Three-index conditions on a few orbitals: difluoramine (NHF₂), (6e, 6o)

The model geometry is Cs, with these bond lengths in Å: each N–F 1.37; N–H 1.03. Angles: F1–N–F2 104°, H–N–F1 101°. H is the Coulomb Hamiltonian of 6 electrons in the 6 natural orbitals of a ¹A′ CASSCF/STO-3G solution, with 10 inner orbitals (6 a′, 4 a″) kept full. This finite model is defined by its integrals in double precision, and its lower bounds say nothing about the continuum.

Orbitals (Cs labels; main atomic weights):
1 (a′): σ(N–H); N 2p 54%, H 1s 37%
2 (a′): σ(N–F); F 2p 51%, N 2p 44%
3 (a″): σ(N–F); F 2p 62%, N 2p 38%
4 (a′): σ*(N–F); F 2p 43%, N 2p 36%
5 (a″): σ*(N–F); N 2p 58%, F 2p 37%
6 (a′): σ*(N–H); H 1s 57%, N 2p 33%

The determinant Φ with occupations |222000⟩ lies at −250.3025 hartree. E is H's lowest singlet eigenvalue, in millihartree (mEh) from there, and −E will be called the correlation energy. On which orbitals must T1 and T2′ be imposed to mend the DQG lower bound?

Energy bounds are rounded outwards (lower ones down, upper ones up). The gaps and percentages that follow come from the printed numbers.

⟨H⟩ is linear in the one- and two-electron density matrices (the moments), so its minimum under conditions that every state obeys is a lower bound, here certified in interval arithmetic. The minimizing moments are called the optimum. With annihilators a, occupations n = a†a and their total N, ⟨B†B⟩ ≥ 0 for any linear combination B of monomials aa (D), a†a† (Q) or a†a (G). For aaa (T1) or a†aa (T2), the three-electron terms cancel in ⟨B†B + BB†⟩ ≥ 0. T2′ is ⟨B†B + CC†⟩ ≥ 0, where C is of type a†aa and B adds single annihilators to it. The moments are spin-invariant, and obey the sum rules ⟨X(N − 6)⟩ = ⟨XS_z⟩ = 0 for X = 1 or a†a.

Full CI (95 ¹A′ functions) gives a state Ψ with the leading weights |222000⟩ 0.940, |211110⟩ 0.020, |220020⟩ 0.0090, |202200⟩ 0.0081, |022002⟩ 0.0074, |220200⟩ 0.0050 and occupations 1.977, 1.953, 1.948, 0.052, 0.047, 0.024. Ψ proves E ≤ −95.3442 and is numerically exact, so a lower bound's gap to that is its own slack. DQG gives E ≥ −101.22 in 0.07 s, a gap of 5.8758 mEh, or 6.2% of the correlation energy.

Restricted to k orbitals, T1 and T2′ are matrices with one row for each operator, or k(2k² − k + 1) spin-adapted rows. The DQG optimum, with (uncertified) occupations 1.973, 1.948, 1.948, 0.052, 0.051, 0.027, violates them by over 10⁻⁵ on 5 of the 15 pairs, 17 of the 20 triples and 15 of the 15 quadruples of orbitals. An eigenvalue is the least value of a condition's mean square over B with coefficients of norm 1. Each line below adds the conditions on one of the most violated sets to DQG, or on all sets of a size at once, as separate matrices.
orbitals | rows | lowest eigenvalue | E ≥ | DQG gap closed
{2,3} | 14 | −0.0012 | −101.20 | 0.3%
{3,6} | 14 | −0.00083 | −101.22 | 0%
{2,3,5} | 48 | −0.0036 | −100.97 | 4.3%
{3,4,5} | 48 | −0.0035 | −100.78 | 7.5%
{2,4,5} | 48 | −0.0025 | −100.91 | 5.3%
{2,3,4,5} | 116 | −0.0078 | −99.69 | 26%
{1,2,4,6} | 116 | −0.0048 | −99.67 | 26%
{2,3,5,6} | 116 | −0.0047 | −100.92 | 5.1%
{1,2,3,5} | 116 | −0.0047 | −100.84 | 6.5%
all pairs | 210 | – | −101.17 | 0.9%
all triples | 960 | – | −100.14 | 18%
all quadruples | 1740 | – | −97.52 | 63%

Now grow the best of those quadruples, 1 [σ(N–H)], 2 [σ(N–F)], 4 [σ*(N–F)] and 6 [σ*(N–H)], by adding each time the orbital that exposes the lowest eigenvalue. The DQG optimum violates T1 on the set. For B = a₆↑a₂↑a₁↑ (braces are anticommutators), {B†, B} = n₁↑n₂↑n₆↑ + (1−n₁↑)(1−n₂↑)(1−n₆↑) = 1 − n₁↑ − n₂↑ − n₆↑ + n₁↑n₂↑ + n₁↑n₆↑ + n₂↑n₆↑ has the mean 0.0002 in Ψ, but −0.0016 in that optimum.
The DQG optimum violates T2′ on the set. Take B₁ = a†₄↓a₆↑a₂↑ and B₂ = a†₆↓a₆↑a₁↑.
rounded mean of | Ψ | DQG
{B₁†, B₁} = n₂↑(1−n₄↓)n₆↑ + (1−n₂↑)n₄↓(1−n₆↑) = n₄↓ − n₂↑n₄↓ + n₂↑n₆↑ − n₄↓n₆↑ | 0.0228 | 0.0243
{B₂†, B₂} = n₁↑n₆↑(1−n₆↓) + (1−n₁↑)(1−n₆↑)n₆↓ | 0.0010 | 0.0003
{B₁†, B₂} = −[n₆↑ + (1−n₆↑)]a†₂↑a†₆↓a₄↓a₁↑ = −a†₂↑a†₆↓a₄↓a₁↑ | 0.0036 | 0.0060
In the last column the cross term's size exceeds the Cauchy–Schwarz limit √(0.0243×0.0003) = 0.0027. For B = B₁ − 3B₂, ⟨B†B + BB†⟩ = 0.0243 + 9×0.0003 − 6×0.0060 = −0.0090, against 0.0102 in Ψ. With 116 rows on {1,2,4,6} (0.1 s), E ≥ −99.67: 26% of the DQG gap is closed.

Adding orbital 3 or 5 would expose an eigenvalue of −0.0042 or −0.0062, so 5 [σ*(N–F)] is next. The previous optimum violates T1 on the enlarged set. Take B₁ = a₆↑a₅↑a₂↑ and B₂ = a₆↑a₅↑a₁↑.
rounded mean of | Ψ | optimum
{B₁†, B₁} = n₂↑n₅↑n₆↑ + (1−n₂↑)(1−n₅↑)(1−n₆↑) = 1 − n₂↑ − n₅↑ − n₆↑ + n₂↑n₅↑ + n₂↑n₆↑ + n₅↑n₆↑ | 0.0145 | 0.0143
{B₂†, B₂} = n₁↑n₅↑n₆↑ + (1−n₁↑)(1−n₅↑)(1−n₆↑) | 0.0009 | 0.0001
{B₁†, B₂} = [n₅↑n₆↑ − (1−n₅↑)(1−n₆↑)]a†₂↑a₁↑ = −(1 − n₅↑ − n₆↑)a†₂↑a₁↑ | 0.0027 | 0.0055
In the last column the cross term's size exceeds the Cauchy–Schwarz limit √(0.0143×0.0001) = 0.0012. For B = B₁ − 2B₂, ⟨B†B + BB†⟩ = 0.0143 + 4×0.0001 − 4×0.0055 = −0.0073, against 0.0073 in Ψ.
The previous optimum violates T2′ on the enlarged set. Take B₁ = a†₄↓a₅↑a₂↑ and B₂ = a†₅↓a₄↑a₂↑.
rounded mean of | Ψ | optimum
{B₁†, B₁} = n₂↑(1−n₄↓)n₅↑ + (1−n₂↑)n₄↓(1−n₅↑) = n₄↓ − n₂↑n₄↓ + n₂↑n₅↑ − n₄↓n₅↑ | 0.0188 | 0.0206
{B₂†, B₂} = n₂↑n₄↑(1−n₅↓) + (1−n₂↑)(1−n₄↑)n₅↓ | 0.0082 | 0.0043
{B₁†, B₂} = −[n₂↑ + (1−n₂↑)]a†₅↑a†₅↓a₄↓a₄↑ = −a†₅↑a†₅↓a₄↓a₄↑ | −0.0113 | −0.0125
In the last column the cross term's size exceeds the Cauchy–Schwarz limit √(0.0206×0.0043) = 0.0094. For B = B₁ + 2B₂, ⟨B†B + BB†⟩ = 0.0206 + 4×0.0043 − 4×0.0125 = −0.0122, against 0.0064 in Ψ. With 230 rows on {1,2,4,5,6} (0.3 s), E ≥ −98.16: 52% of the DQG gap is closed.

Orbital 3 [σ(N–F)] comes last. The previous optimum violates T1 on the enlarged set. Take B₁ = a₅↑a₂↓a₂↑ and B₂ = a₅↑a₃↓a₃↑.
rounded mean of | Ψ | optimum
{B₁†, B₁} = n₂↑n₂↓n₅↑ + (1−n₂↑)(1−n₂↓)(1−n₅↑) = 1 − n₂↑ − n₂↓ − n₅↑ + n₂↑n₂↓ + n₂↑n₅↑ + n₂↓n₅↑ | 0.0188 | 0.0197
{B₂†, B₂} = n₃↑n₃↓n₅↑ + (1−n₃↑)(1−n₃↓)(1−n₅↑) | 0.0074 | 0.0066
{B₁†, B₂} = [n₅↑ + (1−n₅↑)]a†₂↑a†₂↓a₃↓a₃↑ = a†₂↑a†₂↓a₃↓a₃↑ | 0.0110 | 0.0133
In the last column the cross term's size exceeds the Cauchy–Schwarz limit √(0.0197×0.0066) = 0.0114. For B = B₁ − 2B₂, ⟨B†B + BB†⟩ = 0.0197 + 4×0.0066 − 4×0.0133 = −0.0071, against 0.0044 in Ψ.
The previous optimum violates T2′ on the enlarged set. Take B₁ = a†₄↓a₅↑a₂↑ and B₂ = a†₅↓a₅↑a₃↑.
rounded mean of | Ψ | optimum
{B₁†, B₁} = n₂↑(1−n₄↓)n₅↑ + (1−n₂↑)n₄↓(1−n₅↑) = n₄↓ − n₂↑n₄↓ + n₂↑n₅↑ − n₄↓n₅↑ | 0.0188 | 0.0202
{B₂†, B₂} = n₃↑n₅↑(1−n₅↓) + (1−n₃↑)(1−n₅↑)n₅↓ | 0.0099 | 0.0068
{B₁†, B₂} = −[n₅↑ + (1−n₅↑)]a†₂↑a†₅↓a₄↓a₃↑ = −a†₂↑a†₅↓a₄↓a₃↑ | −0.0131 | −0.0132
In the last column the cross term's size exceeds the Cauchy–Schwarz limit √(0.0202×0.0068) = 0.0117. For B = B₁ + 2B₂, ⟨B†B + BB†⟩ = 0.0202 + 4×0.0068 − 4×0.0132 = −0.0054, against 0.0060 in Ψ. With 402 rows on {1,2,3,4,5,6} (0.6 s), E ≥ −95.4238: 99% of the DQG gap is closed, and 0.0796 mEh (0.083% of the correlation energy) is left.

Leaving one orbital out loses part of the full gain, from DQG to T1 and T2′ on all orbitals:
orbital | occupation in Ψ | E ≥ | share of the full gain lost
1 [σ(N–H)] | 1.977 | −98.72 | 57%
2 [σ(N–F)] | 1.953 | −98.72 | 57%
3 [σ(N–F)] | 1.948 | −98.16 | 47%
4 [σ*(N–F)] | 0.052 | −98.78 | 58%
5 [σ*(N–F)] | 0.047 | −98.50 | 53%
6 [σ*(N–H)] | 0.024 | −98.49 | 53%

So 5 of the 6 orbitals, with 57% of the rows, bring 53% of what all 6 gain.